The Hartree–Fock weight in triplet H₂NP, from energy moments

H₂NP is planar (yz), with N–P in that order along the twofold axis z. It has N–H = 1.02 Å, N–P = 1.70 Å and ∠HNP = 123°. Ĥ is the Coulomb Hamiltonian of 10 electrons (14 more are frozen) in 9 orbitals: 6a₁² 2b₂² 7a₁² 2b₁² 3b₂¹ 3b₁¹ of Hartree–Fock (ROHF) in cc-pVDZ, and the 3 virtual combinations closest to the STO-3G space. Its rounded integrals define a finite-basis problem, not the continuum one. Energies are in mEh, with totals counted from E(ROHF) = −396.320 Eh. The spin-averaged Fock levels are 6a₁ −751 (53% on P), 2b₂ −665 (58% on N), 7a₁ −488 (67% on P), 2b₁ −447 (88% on N), 3b₂ −132 (98% on P), 3b₁ −93 (88% on P), 8a₁ 410 (54% on P), 9a₁ 613 (45% on H) and 4b₂ 640 (57% on H). Percentages are uncertified weights of orbitals on sets of like atoms and, below, of vectors in excitations i → a of the ROHF determinant (only the largest are listed).

ψ is the lowest of 1892 ³A₂ states (in C₂v), with energy E₀. Bound w = |⟨Φ|ψ⟩|², for the ROHF determinant Φ, from its Lanczos coefficients a_k (diagonal) and b_k, which encode its energy moments, and a sharp floor under the second level. Bounds are rounded outwards. Widths are taken from the printed bounds; other table entries, intermediate steps and diagnostics use unrounded values.

As exceptions, (V/D)², the share of the variance and the share of the slack come from the printed numbers.

The second ³A₂ level (90% 2b₁ → 3b₁), rounded down, is β = 179. A verified Cholesky factorization of Ĥ − β plus a rank-one term proves that only ψ lies below it (this step needs the whole matrix, and is not timed below). So w is Φ's whole weight below 179. These are the heaviest excitations in ψ, each with the norm V and mean energy D of its part of ĤΦ, and the first-order weight (V/D)² (all uncertified):
excitation | coupling V | energy D | (V/D)² | weight in ψ
2b₂² → 4b₂² | 130 | 1785 | 0.0053 | 0.0044
7a₁ 2b₁ → 3b₁ 8a₁ | 53 | 853 | 0.0039 | 0.0037
2b₁ → 3b₁ | 0 | – | 0 | 0.0032
7a₁² → 8a₁² | 68 | 1207 | 0.0032 | 0.0025
6a₁ 2b₂ → 9a₁ 4b₂ | 101 | 2054 | 0.0024 | 0.0024

Their V² make up 44% of the variance, b₁² = 281.60². With a₁ = 0, Cantelli's inequality gives w ≥ 179²/(179² + 281.60²) ≈ 0.287. Next, a₂ = 1799.42, so the Ritz values are 899.71 ∓ √(899.71² + 281.60²) = −43.04 and 1842.46. As E₀ is below the first, averaging (Ĥ − 1842.46)² in Φ gives w ≤ (281.60² + 1842.46²)/1885.50² ≈ 0.978 (Gauss). For the other side, the pivots of the Lanczos matrix minus β start from d₁ = −179, with d₂ = 1799.42 − 179 + 281.60²/179 = 2063.4. Closing the chain with a* = β + b₂²/d₂ = 179 + 506.52²/2063.4 = 303.3 makes β an eigenvalue, with the levels −67.5, 179 and 1991.2 (Gauss–Radau) and the lowest eigenvector (1, −0.2397, 0.3274). No spectrum with these moments has less weight below β (Chebyshev–Markov–Stieltjes), so w ≥ 1/(1 + 0.2397² + 0.3274²) ≈ 0.858.

Repeating this for 10 steps (24 ms to find a_k and b_k), the lowest levels also enclose E₀ (Lehmann, Ritz). The last column uses the uncertified w = 0.96639:
k | a_k | b_k | d_k | a* | E₀ ≥ | E₀ ≤ | w ≥ | w ≤ | width/(1 − w)
1 | 0 | 282 | −179 | −264 | −443.1 | 0 | 0.287 | 1 | 21
2 | 1799 | 507 | 2063 | 303 | −67.5 | −43.0 | 0.858 | 0.978 | 3.6
3 | 2305 | 1165 | 2001 | 857 | −51.1 | −45.6 | 0.940 | 0.974 | 1.0
4 | 2447 | 1035 | 1589 | 853 | −48.1 | −46.5 | 0.960 | 0.971 | 0.33
5 | 2487 | 1561 | 1634 | 1671 | −47.43 | −46.78 | 0.9645 | 0.9700 | 0.16
6 | 3002 | 1532 | 1331 | 1941 | −47.28 | −46.95 | 0.9658 | 0.9690 | 0.095
7 | 3085 | 1630 | 1144 | 2502 | −47.24 | −47.07 | 0.9662 | 0.9681 | 0.057
8 | 3419 | 1491 | 917 | 2601 | −47.225 | −47.163 | 0.96632 | 0.96715 | 0.025
9 | 3720 | 1673 | 1119 | 2680 | −47.221 | −47.198 | 0.96636 | 0.96669 | 0.0098
10 | 3749 | 1471 | 1070 | 2200 | −47.2197 | −47.2123 | 0.96637 | 0.96650 | 0.0039

At k = 3, 78% of the slack is in the lower bound, whose spectrum puts 0.036 at 179. The true second level has 0.0051, and the heaviest excited levels have 0.0051 at 179 (90% 2b₁ → 3b₁), 0.00093 at 869 (40% 2b₁ 3b₁ → 8a₁ 9a₁) and 0.00076 at 1598 (9.6% 2b₂ 7a₁ → 9a₁ 4b₂), uncertified. Lowering β to 66 or −2 would leave w ≥ 0.867 or 0.557. Knowing E₀ = −47.22 would give Eckart's w ≥ 179/226.22 ≈ 0.791, and Gordon's w ≤ 1/(1 + (47.22/281.60)²) ≈ 0.973, and then [0.954, 0.970] at k = 2, [0.9636, 0.9684] at k = 3 and [0.9658, 0.9675] at k = 4.

Varying N–H, with new orbitals each time:
N–H | b₁ | a₂ | b₂ | β | w ≥ (Cantelli) | w at k = 2 | w later | heaviest excitation
0.90 Å | 273 | 1975 | 558 | 190 | 0.326 | [0.873, 0.982] | [0.9713, 0.9744] at k = 6 | 0.42% 7a₁ 2b₁ → 3b₁ 8a₁
1.02 Å | 282 | 1799 | 507 | 179 | 0.287 | [0.858, 0.978] | [0.9658, 0.9690] at k = 6 | 0.44% 2b₂² → 4b₂²
1.20 Å | 295 | 1558 | 507 | 158 | 0.222 | [0.794, 0.968] | [0.9507, 0.9549] at k = 6 | 0.67% 2b₂² → 4b₂²
1.40 Å | 308 | 1335 | 549 | 126 | 0.143 | [0.667, 0.954] | [0.9202, 0.9244] at k = 7 | 0.98% 2b₂² → 4b₂²
1.60 Å | 318 | 1166 | 594 | 62 | 0.036 | [0.422, 0.939] | [0.8658, 0.8692] at k = 9 | 1.7% 2b₂ 7a₁ → 8a₁ 4b₂

So w falls at each step from 0.90 Å to 1.60 Å.